A wire network of five cells at flux 1/10 per square

· 1 · · ·
2 2 3 3 3
2 2 3 3 4
5 2 2 3 ·

Equal digits mark the unit squares of one cell, and thin wires follow the cells' outlines. With f = 1/10 flux quanta per square, bound the lowest eigenvalue λ of (−i d/ds − a)², where a is the vector potential along a wire and junctions are Kirchhoff. In a superconductor, λ sets the Little–Parks shift of Tc.

Bounds are rounded outwards (lower ones down, upper ones up). Percentages come from the printed bounds.

From the picture's lower left corner, the junctions are at A(1, 3), B(2, 3), C(5, 2), D(0, 1), E(4, 1), F(1, 0), G(3, 0). A ring of length P whose flux is δ from an integer costs at least (2πδ/P)². Share out each wire's kinetic energy among rings:

cells enclosed | wires | P | flux | level | share | share×level ≥
1 | AB AB′ | 4 | 1/10 | π²/400 | 1/2 | 0.0123
2 | AB AD BG DF FG | 12 | 3/5 | π²/225 | 1/2 | 0.0219
3 | BC BG CE′ EG | 12 | 3/5 | π²/225 | 1/2 | 0.0219
4 | CE CE′ | 4 | 1/10 | π²/400 | 1/2 | 0.0123
5 | DF DF′ | 4 | 1/10 | π²/400 | 1/2 | 0.0123
1, 2, 3, 4, 5 | AB′ AD BC CE DF′ EG FG | 18 | 3/2 | π²/324 | 1/2 | 0.0152

No wire's shares may exceed 1 in all, and each wire collects share×level from every ring through it. The phase θ is for later.

wire | cells beside it | ℓ | θ = 2πf∫x dy | share used | cost per probability
AB | 1, 2 | 1 | 0 | 1 | 0.0123 + 0.0219 = 0.0342
AB′ | 1 | 3 | −π/5 | 1 | 0.0123 + 0.0152 = 0.0275
AD | 2 | 3 | 0 | 1 | 0.0219 + 0.0152 = 0.0371
BC | 3 | 4 | −π | 1 | 0.0219 + 0.0152 = 0.0371
BG | 2, 3 | 4 | −7π/5 | 1 | 0.0219 + 0.0219 = 0.0438
CE | 4 | 2 | −π | 1 | 0.0123 + 0.0152 = 0.0275
CE′ | 3, 4 | 2 | −4π/5 | 1 | 0.0219 + 0.0123 = 0.0342
DF | 2, 5 | 2 | −π/5 | 1 | 0.0219 + 0.0123 = 0.0342
DF′ | 5 | 2 | 0 | 1 | 0.0123 + 0.0152 = 0.0275
EG | 3 | 2 | −4π/5 | 1 | 0.0219 + 0.0152 = 0.0371
FG | 2 | 2 | 0 | 1 | 0.0219 + 0.0152 = 0.0371

The cheapest wire bounds the whole, so λ ≥ 0.0275, set by AB′, CE and DF′. From above, London's trial state has constant modulus. If its phase winds (0, 1, 1, 0, 0) times around the cells, its loop currents 2πj obey Kirchhoff's equations, with lengths as resistances and winding − flux as the source:

4j₁ − j₂ = −1/10
−j₁ + 12j₂ − 4j₃ − 2j₅ = 1 − 3/5
−4j₂ + 12j₃ − 2j₄ = 1 − 3/5
−2j₃ + 4j₄ = −1/10
−2j₂ + 4j₅ = −1/10

Thus j ≈ (−0.01284, 0.04866, 0.04951, −0.00024, −0.00067), and Σj×(right side) ≈ 0.04064. Times 4π², over the total length 27, this gives λ ≤ 0.05943. The windings (0, 1, 0, 0, 0) give the next-lowest value, 0.06837.

Solving on each wire gives an exact count. The levels below k² number Σ⌊kℓ/π⌋ plus the negative pivots of the Hermitian matrix with diagonal Σ cot kℓ and off-diagonals −Σexp(iθ)/sin kℓ.

Here every kℓ is below π, so only the pivots count.

k | pivots, A to G | count
0.2342 | 6.55, 2.00, 3.92, 3.71, 1.18, 0.280, 0.0011 | 0
0.2343 | 6.55, 2.00, 3.91, 3.70, 1.18, 0.271, −0.0080 | 1

The count gives 0.054849 ≤ λ ≤ 0.054897. The rings reach 50% of that upper bound, and London's exceeds it by 8.3%.

The three methods at this and other fields:

flux f | rings' bound, best shares | λ | London's bound | windings
1/12 | 0.0233 | 0.0419 to 0.0420 | 0.0558 | (0, 1, 0, 0, 0)
1/10 | 0.0280 | 0.054849 to 0.054897 | 0.0595 | (0, 1, 1, 0, 0)
1/6 | 0.0138 | 0.0335 to 0.0336 | 0.0352 | (0, 1, 1, 0, 0)
1/4 | 0.0512 | 0.104 to 0.105 | 0.119 | (0, 2, 2, 0, 0)
1/3 | 0.0235 | 0.110 to 0.111 | 0.141 | (0, 2, 2, 0, 0)
5/12 | 0.0470 | 0.145 to 0.146 | 0.216 | (0, 3, 3, 0, 0)
1/2 | 0.0528 | 0.153 to 0.154 | 0.283 | (0, 3, 3, 0, 1)